The Jordan–Wigner solution of the XY model in a field on an open chain of four sites

Each site has a spin ½ with Pauli matrices X, Y, Z, and a string is a product of these. Enclose the lowest eigenvalue E₀ of
  (a) H = 2X₁X₂ − X₂X₃ + 2X₃X₄ + 2Y₁Y₂ − 3Y₂Y₃ + 2Y₃Y₄ − Z₁ − Z₂ − Z₃ − Z₄
  (b) H = 2X₁X₂ − 3X₂X₃ + 2X₃X₄ + Y₁Y₂ − Y₂Y₃ + Y₃Y₄ − Z₁ − Z₂ − Z₃ − Z₄
  (c) H = −3X₁X₂ + X₂X₃ − 3X₃X₄ − Y₁Y₂ − Y₂Y₃ − Y₃Y₄ − Z₁ − 3Z₂ − 3Z₃ − Z₄
  (d) H = −X₁X₂ − X₂X₃ − X₃X₄ − Y₁Y₂ − Y₂Y₃ − Y₃Y₄ − 3Z₁ − Z₂ − Z₃ − 3Z₄

Bounds, including intermediate ones, are rounded outwards (lower ones down, upper ones up). Percentages come from the rounded numbers as printed.

(a) Let aⱼ = Z₁⋯Zⱼ₋₁Xⱼ and bⱼ = Z₁⋯Zⱼ₋₁Yⱼ, which all anticommute and square to 1. Then X₁X₂ = ia₂b₁, X₂X₃ = ia₃b₂, X₃X₄ = ia₄b₃, Y₁Y₂ = ia₁b₂, Y₂Y₃ = ia₂b₃, Y₃Y₄ = ia₃b₄, Z₁ = −ia₁b₁, Z₂ = −ia₂b₂, Z₃ = −ia₃b₃, Z₄ = −ia₄b₄. So H = Σ Mⱼₖ iaⱼbₖ. Rotating the a's and the b's separately makes M diagonal, so the levels are Σ ±ε over its singular values ε.

Here M = [[1, 2, 0, 0], [2, 1, −3, 0], [0, −1, 1, 2], [0, 0, 2, 1]] and MMᵀ = [[5, 4, −2, 0], [4, 14, −4, −6], [−2, −4, 6, 4], [0, −6, 4, 5]], with characteristic polynomial x⁴ − 30x³ + 221x² − 484x + 36. Its roots x = ε² give
  0.27 < ε < 0.28, where it goes from about 1.9 to −0.60
  2.08 < ε < 2.09, where it goes from about −0.42 to 2.3
  2.3 < ε < 2.31, where it goes from about 2.2 to −1.4
  4.5 < ε < 4.51, where it goes from about −103 to 334
The lowest level is at least −0.28 − 2.09 − 2.31 − 4.51 = −9.19 and at most −9.150.

So −9.190 ≤ E₀ ≤ −9.150, and the gap 2ε to the next level is at least 0.54. The term-by-term bound, −16, is 74% deeper than this lower bound.

(b) Here M = [[1, 1, 0, 0], [2, 1, −1, 0], [0, −3, 1, 1], [0, 0, 2, 1]] and MMᵀ = [[2, 3, −3, 0], [3, 6, −4, −2], [−3, −4, 11, 3], [0, −2, 3, 5]], with characteristic polynomial x⁴ − 24x³ + 148x² − 273x + 4 = (x − 4)(x³ − 20x² + 68x − 1). Its roots x = ε² give
  ε² = 4, so ε = 2
  0.12 < ε < 0.13, where x³ − 20x² + 68x − 1 goes from about −0.025 to 0.14
  2.07 < ε < 2.08, where it goes from about 1.8 to −0.18
  3.95 < ε < 3.96, where it goes from about −11 to 3.4
The lowest level is at least −0.13 − 2 − 2.08 − 3.96 = −8.17 and at most −8.140.

So −8.170 ≤ E₀ ≤ −8.140, and the gap 2ε to the next level is at least 0.24. The term-by-term bound, −14, is 71% deeper than this lower bound.

(c) Here M = [[1, −1, 0, 0], [−3, 3, −1, 0], [0, 1, 3, −1], [0, 0, −3, 1]] and MMᵀ = [[2, −6, −1, 0], [−6, 19, 0, 3], [−1, 0, 11, −10], [0, 3, −10, 10]], with characteristic polynomial x⁴ − 42x³ + 443x² − 106x + 1. Its roots x = ε² give
  0.09 < ε < 0.1, where it goes from about 0.17 to −0.016
  0.48 < ε < 0.49, where it goes from about −0.42 to 0.51
  4.37 < ε < 4.38, where it goes from about 27 to −83
  4.75 < ε < 4.76, where it goes from about −130 to 37
The lowest level is at least −0.1 − 0.49 − 4.38 − 4.76 = −9.73 and at most −9.690.

So −9.730 ≤ E₀ ≤ −9.690, and the gap 2ε to the next level is at least 0.18. The term-by-term bound, −18, is 85% deeper than this lower bound.

(d) Here M = [[3, −1, 0, 0], [−1, 1, −1, 0], [0, −1, 1, −1], [0, 0, −1, 3]] and MMᵀ = [[10, −4, 1, 0], [−4, 3, −2, 1], [1, −2, 3, −4], [0, 1, −4, 10]], with characteristic polynomial x⁴ − 26x³ + 191x² − 290x + 25 = (x² − 11x + 1)(x² − 15x + 25). Its roots x = ε² give
  ε² = 11/2 − 3√13/2, so 0.302 < ε < 0.303
  ε² = 11/2 + 3√13/2, so 3.302 < ε < 3.303
  ε² = 15/2 − 5√5/2, so 1.381 < ε < 1.382
  ε² = 15/2 + 5√5/2, so 3.618 < ε < 3.619
The lowest level is at least −0.303 − 1.382 − 3.303 − 3.619 = −8.607 and at most −8.603.

So −8.607 ≤ E₀ ≤ −8.603, and the gap 2ε to the next level is at least 0.604. The term-by-term bound, −14, is 63% deeper than this lower bound.